Rydberg blockade on a 20-site patch of the kagome lattice, at detuning Δ = 1

20 atoms sit on a triangular grid of spacing 1 (dots are empty):
   .   .   1   .   .
 .   2   3   4   .
   .   5   .   6   .
 7   8   9  10  11
  12   .  13   .  14
15  16  17  18  19
   .   .   .  20   .
A radius of 2.3 blockades 86 pairs. No such pair may be doubly excited. In units of half the Rabi frequency, H = −Σ σˣᵢ − Δk on the allowed configurations, where k counts excited atoms and Δ = 1. Bound the lowest energy E₀.

Bounds, including those on Hψ/ψ, ⟨k⟩ and the cliques' levels, are rounded outwards (lower ones down, upper ones up). Widths come from the printed bounds.

Keeping the blockade only inside the cliques {1,3,4,5,6}, {2,7,9}, {8,12,15,16,17}, {10,11,13,14,18,19}, {20} enlarges the space, which can only lower the energy. Each clique is then a superatom whose drive grows as √size, with lowest level −(1 + √(1 + 4×6))/2 = −3, −(1 + √(1 + 4×5))/2 > −2.792, −(1 + √(1 + 4×3))/2 > −2.303 and −(1 + √(1 + 4×1))/2 > −1.619, so E₀ ≥ −3 − 2×2.792 − 2.303 − 1.619 = −12.506.

Off-diagonal elements are ≤ 0, so E₀ ≥ min Hψ/ψ for any ψ > 0 (Barta). The N(k) configurations with k excitations leave at most F(k) atoms free to be excited. Take ψ = 0.56ᵏ. Then Hψ/ψ (last column) is lowest for an excited set that leaves the most free:
k | N | such a set | its free atoms | F | −k/0.56 − k − 0.56F ≥
0 | 1 | {} | {1…20} | 20 | −11.2
1 | 20 | {1} | {7…20} | 14 | −10.63
2 | 104 | {11,20} | {1,2,3,5,7,8,12,15,16} | 9 | −10.62
3 | 157 | {1,11,20} | {7,8,12,15,16} | 5 | −11.16
4 | 37 | {1,7,10,20} | {} | 0 | −11.15
So this ψ gives E₀ ≥ −11.20. From above, ψ = 0.55ᵏ weights the rows by N×0.3025ᵏ ≈ 1, 6.05, 9.52, 4.35, 0.310. The unrounded weights give ⟨k⟩ ≥ 1.854, so E₀ ≤ −(1 + 2/0.55)⟨k⟩ ≤ −8.59.

Now let ψ be any function of k. Barta gives E₀ ≥ −10.9 if every ratio r(k) = ψ(k+1)/ψ(k) has F(k)r(k) ≤ 10.9 − k − k/r(k−1). Rounding each down:
  r(0) = 10.9/20 → 0.545
  r(1) = (10.9 − 1 − 1/0.545)/14 → 0.576
  r(2) = (10.9 − 2 − 2/0.576)/9 → 0.603
  r(3) = (10.9 − 3 − 3/0.603)/5 → 0.584
and finally 10.9 − 4 − 4/0.584 ≈ 0.051 ≥ 0. This is a tridiagonal eigenproblem with squared off-diagonals (k+1)F(k) = 20, 28, 27, 20. Rayleigh's upper bound replaces F(k) by its mean (k+1)N(k+1)/N(k), giving 20, 2²×104/20 ≈ 20.8, 3²×157/104 ≈ 13.6, 4²×37/157 ≈ 3.77.

Barta's and Rayleigh's bounds, each optimized separately, with parameters counted after symmetry and widths relative to the 5.0136 that driving provably gains below −4:
  ψ(k), from the two tridiagonal eigenvalues (4 parameters): [−10.8902, −8.6709], 44%
  a factor per excited atom (20 parameters): [−10.9289, −8.9289], 40%
  × a function of k (23 parameters): [−9.9592, −8.9542], 20%
  × a factor per free atom (43 parameters, 0.1 s): [−9.2432, −9.0078], 4.7%
  × pair factors at distance 2 in the blockade graph (117 parameters, 0.5 s): [−9.1047, −9.0112], 1.9%
  eigenvector (all 319 configurations): [−9.0137, −9.0136]

Eigenvectors also give E₀ ≥ −8.503 at Δ = 0.75 and −9.5716 at 1.25. By concavity in Δ, the ground state's ⟨k⟩ lies between 4(9.0136 − 8.503) = 2.0424 and 4(9.5716 − 9.0136) = 2.232.